The saturation field of the extended Hubbard model of poly(ethynylene methine)

An infinite chain of C3H units is modelled by one π orbital on each of the sites A, B, C (carbon). Each cell's bonds, with the far end's cell offset in brackets, are of two types:
  α: A–B, with t = 3
  β: B–C, C–A(1), with t = 2.2
Each site has two bonds.

  H = Σ_bonds [−t T_ij + V q_i q_j] + Σ_sites (U/2) q_i²,

with T_ij = Σ_σ (c†_iσ c_jσ + h.c.) and q_i = n_i − 1. Here V = 2 and U = 8. Energies are in eV. There is n = 1 electron per site. A field adds −ω times the total Sᶻ. What is the least ω = ω_c at which the state with all spins up is a ground state?

Bounds are rounded outwards (lower ones down, upper ones up), and Lanczos's values of Δ up; a tiny safety margin can shift even round values. Percentages come from the printed bounds.

A lower bound on ω_c. The polarized state cannot hop, and is an eigenstate of H with energy 0 per site. If one flipped spin changes H by Δ, a dilute gas of them wins for ω < −Δ. Apply 2 S⁻_A − 2 S⁻_B + S⁻_C, summed over the cells R with phase exp(ikR) at k = π. Lanczos's recursion from this state has the diagonal elements 0, 6, ≈7.9604, ≈7.4778, ≈7.4435 and squared couplings 51.36, 59463/2675, ≈25.022, ≈30.394. Numbers marked ≈ are rounded from exact fractions, which the later steps use. Two vectors give Δ = 3 − √(9 + 51.36) ≤ −4.7691, and further ones −5.3227, −5.4196 and −5.4455.
A larger basis has every configuration, up to translation, that H reaches in a few steps from a flip within one site. With 75 of them, the lowest Δ is about −4.872 at k = 0, −4.939 at π/6, −5.083 at π/3, −5.232 at π/2, −5.352 at 2π/3, −5.428 at 5π/6 and −5.454 at π. At k = π the proved bounds are:
steps | configurations | ω_c is at least
1 | 9 | 4.7787
2 | 15 | 5.3468
3 | 21 | 5.4334
4 | 27 | 5.4499
6 | 39 | 5.4535
9 | 57 | 5.4536
Going on to 75 configurations adds nothing at this precision.
The flip can also fall apart. A hole at k = π changes H by at most −0.9539, and a distant down electron at k = 0 by at most −0.9539, so ω_c ≥ 1.9078, which is no better.

An upper bound. Spread the terms of one cell of H − ωSᶻ over equivalent places in a cluster operator h, or in several (I, II, …). The whole is then a positive sum of symmetric copies of these, so if all spins up is lowest in each, it is an exact ground state. The table has the least ω for which this was proved, with each type of term's total shared equally and with the shares optimized. In equal sharing, each of several clusters counts once for every symmetric copy that it has per cell. The equivalent sites are A ~ B. Sites are named by position, so B1 is site B of cell 1.
row | sites | bonds | equal weights | optimized | excess over 5.4536 | seconds
(a) | A0 B0; B0 C0 | 1α; 1β | 10.166 | 8.096 | 48% | 0.2
(b) | A0 B0 C0 | 1α 1β | 8.097 | 6.530 | 20% | 0.2
(c) | C0 A1 B1 C1 | 1α 2β | 6.205 | 6.205 | 14% | 0.2
(d) | A0 B0 C0 A1 B1 | 2α 2β | 6.801 | 5.711 | 4.7% | 0.4
(e) | A0 B0 C0 A1 B1 C1 | 2α 3β | 6.699 | 5.551 | 1.8% | 2
(f) | C0 A1 B1 C1 A2 B2 C2 | 2α 4β | 6.235 | 5.499 | 0.83% | 4

Row (a), with sites numbered from 1 as listed, has bonds α 12 in I and β 12 in II. At ω = 8.1, take
  h on I = −3 T_12 + 5.036(q_1² + q_2²)/2 + 2 q_1 q_2 − 9.347(Sᶻ_1 + Sᶻ_2)/2.
  h on II = −4.4 T_12 + 2.964 q_1² + 4 q_2² + 4 q_1 q_2 − 6.853 Sᶻ_1 − 8.1 Sᶻ_2.
All spins up has −4.6735 and −7.4765. With Sᶻ lower by ½, 1, 3/2, … the lowest levels exceed that by about 1.85, 0.002, 6.53, 9.35 on I; 2.74, 0.004, 10.29, 14.95 on II. So ω_c ≤ 8.1. The table's 8.096 has a separate certificate, not shown, with less rounded coefficients.

Row (b) has bonds α 12, β 23. At ω = 6.53, take
  h = −3 T_12 − 4.4 T_23 − 0.997 q_1² + 8.997 q_2² + 4 q_3² + 2 q_1 q_2 + 4 q_2 q_3 − 4.058 Sᶻ_1 − 9.002 Sᶻ_2 − 6.53 Sᶻ_3.
All spins up has −9.795. The levels exceed that by about 0.18, 0.001, 2.09, 4.79, 14.94, 19.59. So ω_c ≤ 6.53.

Row (d) has bonds α 12 45, β 23 34. At ω = 5.72, take
  h = −3(T_12 + T_45)/2 − 4.4(T_23 + T_34)/2 + 0.032(q_1² + q_5²)/2 + 7.968(q_2² + q_4²)/2 + 4 q_3² + 2(q_1 q_2 + q_4 q_5)/2 + 4(q_2 q_3 + q_3 q_4)/2 − 3.82(Sᶻ_1 + Sᶻ_5)/2 − 7.62(Sᶻ_2 + Sᶻ_4)/2 − 5.72 Sᶻ_3.
All spins up has −8.58. The levels exceed that by about 0.41, 0.006, 0.39, 0.38, 2.12, 3.38, 6.62, 8.43, 14.83, 17.16. So ω_c ≤ 5.72. The table's 5.711 has a separate certificate.

Row (e) has bonds α 12 45, β 23 34 56. At ω = 5.56, take
  h = −1.367 T_12 − 1.633 T_45 − 1.3 T_23 − 2.201 T_34 − 0.899 T_56 − 0.043 q_1² + 1.963 q_2² + 4.042 q_4² + 2.038 q_5² + 4.105 q_3² − 0.105 q_6² − 0.829 q_1 q_2 + 2.829 q_4 q_5 + 2.62 q_2 q_3 + 1.998 q_3 q_4 − 0.618 q_5 q_6 − 1.684 Sᶻ_1 − 2.787 Sᶻ_2 − 3.877 Sᶻ_4 − 2.772 Sᶻ_5 − 4.421 Sᶻ_3 − 1.139 Sᶻ_6.
All spins up has −8.34. The levels exceed that by about 0.14, 0.005, 0.14, 0.20, 0.80, 1.42, 3.23, 4.61, 7.48, 9.33, 14.71, 16.68. So ω_c ≤ 5.56. The table's 5.551 has a separate certificate.

Row (f) is best, and equal weights reach only 6.205. Result: 5.4536 ≤ ω_c ≤ 5.499 eV. So no larger complex can lie more than 0.0454 per flip below the best of the trial states. The upper bound comes from row (f), by a separate certificate that is not shown.